Ising model on the pyrochlore lattice: how to share the energy among clusters

The infinite pyrochlore lattice has sites (0,0,0), (1,1,0), (1,0,1), (0,1,1), repeated with periods (2,2,0), (2,0,2) and (0,2,2), with metric R² = x² + y² + z². Each site has a spin σ = ±1, and H = Σ J σᵢσⱼ, counting each pair once, with couplings labelled by symmetry class.

class | R² | example | pairs per site
1 | 2 | (0,0,0) to (1,1,0) | 3
2 | 6 | (0,0,0) to (2,−1,1) | 6
3 | 8 | (0,0,0) to (−2,2,0), no site at its midpoint | 3
3′ | 8 | (0,0,0) to (2,2,0), a site at its midpoint | 3

Bound the ground-state energy per site, E₀, for (J₁, J₂, J₃, J₃′) = (4, 3, −2, 1), (3, 1, 1, 1) and (3, 2, 3, 2).

With spatial averages C = ⟨σᵢσⱼ⟩, the energy per site is E = 3J₁C₁ + 6J₂C₂ + 3J₃C₃ + 3J₃′C₃′. If a cluster's energy ε averages to E over its symmetry images, then E₀ ≥ min ε. Equal shares divide each coefficient by the number of such terms in the cluster. Optimized shares, from a linear program, move weight between terms that are congruent under the lattice's symmetries. Consistent marginals also allow differences of congruent products that are not in H, which average to zero too. Every bound is checked exactly on all states. The clusters need not be nested, and a site's letter also stands for its value.

sites | cluster | terms in C₁, C₂, C₃, C₃′ | states up to symmetry
4 | a (0,0,0), b (2,2,0), c (0,1,1), d (2,0,2) | 1, 2, 1, 2 | 12
7 | a (0,0,0), b (1,1,0), c (2,2,0), d (1,0,1), e (0,1,1), f (2,0,2), g (0,2,2) | 9, 6, 3, 3 | 40
8 | a (2,1,−1), b (0,0,0), c (1,1,0), d (2,2,0), e (2,−1,1), f (1,0,1), g (0,1,1), k (2,0,2) | 12, 8, 2, 4 | 84
10 | a (0,−1,−1), b (−1,0,−1), c (−1,−1,0), d (0,0,0), e (1,1,0), f (2,2,0), g (1,0,1), k (0,1,1), l (2,0,2), m (0,2,2) | 15, 12, 3, 6 | 240
12 | a (2,0,−2), b (3,0,−1), c (2,1,−1), d (2,−2,0), e (3,−1,0), f (0,0,0), g (4,0,0), k (1,1,0), l (2,2,0), m (2,−1,1), o (1,0,1), p (2,0,2) | 18, 18, 9, 6 | 414

The 7-site cluster can be checked by hand. The table below lists its states up to symmetry and a flip of all spins, with their sums of the terms in C₁, C₂, C₃, C₃′, and their energies.
For (4, 3, −2, 1), equal shares for (C₁, C₂, C₃, C₃′) are (4/3, 3, −2, 1), which gives ε₁ ≥ −25. Adding −(89/33)(bc + df + eg) + (58/33)(bd + be + de) + (31/33)(ab + ad + ae), which averages to 0, gives ε₁′ ≥ −159/11.
For (3, 1, 1, 1), equal shares are (1, 1, 1, 1), which gives ε₂ ≥ −3.
For (3, 2, 3, 2), equal shares are (1, 2, 3, 2), which gives ε₃ ≥ −8. Adding (3/13)(bc + df + eg) − (4/13)(bd + be + de) + (1/13)(ab + ad + ae), which averages to 0, gives ε₃′ ≥ −96/13.

abcdefg | sums of its terms | 3ε₁ | 11ε₁′ | ε₂ | ε₃ | 13ε₃′
+++++++ | 9, 6, 3, 3 | 81 | 297 | 21 | 36 | 468
++++++− | 7, 2, −1, 1 | 55 | 261 | 9 | 10 | 124
+++++−− | 5, −2, −1, −1 | 5 | 137 | 1 | −4 | −64
++++−++ | 1, 2, 3, 3 | 13 | 9 | 9 | 20 | 268
++++−+− | 3, −2, −1, 1 | 3 | −87 | 1 | −2 | −12
++++−−+ | −1, 2, −1, 1 | 23 | 105 | 1 | 2 | 28
++++−−− | 1, −2, −1, −1 | −11 | −79 | −3 | −8 | −96
+++−−++ | −3, −2, 3, 3 | −39 | −143 | 1 | 8 | 104
+++−−+− | −1, −2, −1, 1 | −13 | −107 | −3 | −6 | −72
+++−−−− | 1, −2, −1, −1 | −11 | −159 | −3 | −8 | −92
++−++−− | 3, −6, 3, −3 | −69 | −75 | −3 | −6 | −96
++−+−−+ | −3, 2, −1, −1 | 9 | 113 | −3 | −4 | −56
++−+−−− | −1, −2, 3, −3 | −49 | −159 | −3 | −2 | −24
++−−−++ | −5, 2, −1, 1 | 7 | 85 | −3 | −2 | −32
++−−−+− | −3, 2, −1, −1 | 9 | 33 | −3 | −4 | −52
++−−−−− | −1, 2, 3, −3 | −13 | −107 | 1 | 6 | 84
+−+−−++ | −3, −6, 3, 3 | −75 | −159 | −3 | 0 | −24
+−+−−+− | −1, −2, −1, 1 | −13 | 9 | −3 | −6 | −96
+−+−−−− | 1, 2, −1, −1 | 25 | 89 | 1 | 0 | −12
+−−−−−− | 3, 6, 3, −3 | 39 | 81 | 9 | 18 | 228

For (4, 3, −2, 1), take σ = −1 only where y ≡ 0 mod 2 (4-site cell). Its moments (C₁, C₂, C₃, C₃′) are (−1/3, −1/3, 1, 1), so E₀ ≤ −13. The table gives a lowest state of each cluster under equal shares, and its lower bounds. Gaps, in brackets, are relative to the ordering energy (a uniformly random configuration’s energy minus this one’s), 13. An entry “same” repeats the bound to its left.

sites | lowest state | equal | optimized | marginals
4 | ++−+ | −33 (154%) | same | same
7 | +−+−−++ | −25 (92%) | −159/11 (11%) | same
8 | +−−++−−+ | −23 (77%) | −93/7 (2.2%) | −13
10 | +++−−+−−++ | −123/5 (89%) | −13 | same
12 | +++−−−−−−+++ | −43/3 (10%) | −13 | same

So E₀ = −13. On 7 sites equal shares pick +−+−−++, which, averaged over the cluster's symmetries, gives ⟨bd⟩ = 1 but ⟨bc⟩ = −1, although these are congruent. On 8 sites optimized shares still allow +++−−−+− (2/7), ++−++−−+ (2/7), ++−−+−+− (1/7) and +−+−+−+− (2/7), which give ⟨abcg⟩ = 3/7 but ⟨abcd⟩ = −1/7.

For (3, 1, 1, 1), take σ = −1 only where 2x + y ≡ 0, 1 mod 4 (8-site cell). Its moments are (−1/3, 1/3, −1/3, −1/3), so E₀ ≤ −3. Gaps, in brackets, are relative to the ordering energy, 3.

sites | lowest state | equal | optimized | marginals
4 | ++−− | −12 (300%) | same | same
7 | ++++−−− | −3 | same | same
8 | +++−−−−+ | −6 (100%) | −33/7 (57%) | −13/3 (44%)
10 | +++−−+−−++ | −21/5 (40%) | −3 | same
12 | ++++−−−+−−−+ | −13/3 (44%) | −81/19 (42%) | −123/29 (41%)

So E₀ = −3. On 8 sites equal shares pick +++−−−−+, which gives ⟨ad⟩ = −1 but ⟨ac⟩ = 0. On 8 sites optimized shares still allow +++−−−−+ (4/7), ++−+−−+− (2/7) and +−−++−−+ (1/7), which give ⟨acdf⟩ = 1 but ⟨abcf⟩ = −1/7.

For (3, 2, 3, 2), take σ = −1 only where 3x − z ≡ 0, 1, 3, 4, 7 mod 10 (20-site cell). Its moments are (1/15, −1/3, −1/5, −1/5), so E₀ ≤ −32/5. Gaps, in brackets, are relative to the ordering energy, 32/5.

sites | lowest state | equal | optimized | marginals
4 | ++−− | −18 (181%) | same | same
7 | ++++−−− | −8 (25%) | −96/13 (15%) | same
8 | ++++−−−− | −12 (88%) | −72/7 (61%) | −48/5 (50%)
10 | +++−−+−−+− | −12 (88%) | −96/13 (15%) | −48/7 (7.1%)
12 | ++++−−−+−−−+ | −28/3 (46%) | −9 (41%) | same

So −48/7 ≤ E₀ ≤ −32/5.

The linear programs for the two largest clusters took 0.08 s on 10 sites and 0.1 s on 12 sites.